Quantum Max Cut on a graph with 7 vertices and 11 edges

On 7 qubits, hᵢⱼ = (1 − SWAPᵢⱼ)/2 projects on a singlet. Bound the top eigenvalue λ of Σ hᵢⱼ over the 11 edges 1–2, 1–3, 2–3, 3–4, 3–5, 3–7, 4–5, 4–7, 5–6, 5–7, 6–7.

Bounds are rounded outwards (lower ones down, upper ones up). Percentages come from the printed bounds, and the share of λ that the matching achieves is rounded down.

Any state's score bounds λ from below. A maximum cut, {1,2,5,7} | {3,4,6}, misses 1–2, 3–4, 5–7, and scores 8/2 as a product state. Singlets on the matching 1–3, 4–7, 5–6 leave 1/4 on the other edges, and score 3 + 8/4 = 5.

From above, a star of d edges has Σh ≤ (d+1)/2, so the positive parts of 2⟨h⟩ − 1 form a fractional matching. Its dual, yᵢ + yⱼ ≥ 1 with y = 1/2 on every vertex, gives λ ≤ (11 + 3.5)/2 = 7.25.

Squares of Hermitian operators are nonnegative, and expand by h² = h and {hᵢⱼ, hᵢₖ} = (hᵢⱼ + hᵢₖ − hⱼₖ)/2. Images are under the 4 symmetries generated by (5 7) and (1 2).
  (2 − (h₃₅ + h₄₅ + h₅₆ + h₅₇))² = 4 − 1.5(h₃₅ + h₄₅ + h₅₆ + h₅₇) − 0.5(h₃₄ + h₃₆ + h₃₇ + h₄₆ + h₄₇ + h₆₇), weight 6, 2 images
  (3 − 2(h₅₆ + h₆₇))² = 9 − 6(h₅₆ + h₆₇) − 2h₅₇, weight 1
  (3 − 2(h₁₂ + h₁₃ + h₂₃))² = 9 − 6(h₁₂ + h₁₃ + h₂₃), weight 3
  (3 − 2(h₃₄ + h₃₅ + h₄₅))² = 9 − 6(h₃₄ + h₃₅ + h₄₅), weight 1, 2 images
The weighted sum is ≥ 0, with constant 2×6×4 + 9 + 3×9 + 2×9 = 102. Dropping non-edges, each coefficient of −h should reach 18:
  1–2: 3×6 = 18
  1–3, 2–3: 3×6 = 18
  3–4: 2×6×0.5 + 2×6 = 18
  3–5, 3–7: 6×1.5 + 6×0.5 + 6 = 18
  4–5, 4–7: 6×1.5 + 6×0.5 + 6 = 18
  5–6, 6–7: 6×1.5 + 6×0.5 + 6 = 18
  5–7: 2×6×1.5 + 2 = 20
So λ ≤ 102/18 < 5.6667.

Diagonalization certifies 5.49999 ≤ λ ≤ 5.50001. Measured from the lower end, the stars are 32% off and these squares 3.0%. At level k of a hierarchy, a semidefinite program finds the best sum of squares of degree-k polynomials in Paulis or swaps:
  Pauli level 1 (12 moments): λ ≤ 6.8751, 25% off
  swap level 1 (53 moments): λ ≤ 5.5143, 0.26% off
  Pauli level 2 (53 moments): λ ≤ 5.50035, 0.0065% off
  swap level 2 (89 moments, 0.5 s): λ ≤ 5.50001, <0.001% off

Uncertified ⟨h⟩ at swap level 1 (in brackets, the top eigenstate), for one edge of each symmetry class: 0.84 (1.00) on 1–2, 0.33 (0.25) on 1–3, 0.09 (0.00) on 3–4, 0.62 (0.67) on 3–5, 0.62 (0.67) on 4–5, 0.71 (0.67) on 5–6, 0.00 (0.00) on 5–7. The relaxation puts 4.059 on the 10 pairs within {3…7}, where a total spin ≥ 1/2 allows (5 − 1)(5 + 3)/8 = 4. That constraint alone gives 5.50001, closing over 99% of the gap. Summed before rounding, the relaxation puts 4.014 on 3–4, 3–5, 3–7, 4–5, 4–7, 5–6, 5–7, 6–7, whose top eigenvalue is ≈ 4.000. That constraint alone gives 5.50001, closing over 99% of the gap.

Total spin 7/2 scores 0. For each lower total spin S, the top eigenvalue, and its bound from swap level 1 with ⟨hS²⟩ = S(S+1)⟨h⟩ imposed:
  S = 5/2, irrep [6,1], dimension 7 − 1 = 6: x/2 ≈ 3.080, where x⁴ − 14x³ + 65x² − 112x + 56 = 0; bound 3.081
  S = 3/2, irrep [5,2], dimension 21 − 7 = 14: 4.728; bound 4.766
  S = 1/2, irrep [4,3], dimension 35 − 21 = 14: 5.5; bound 5.515
Only S = 1/2 has a bound reaching λ.

By the printed squares alone, the matching achieves 5/5.6667 ≥ 88.2% of λ.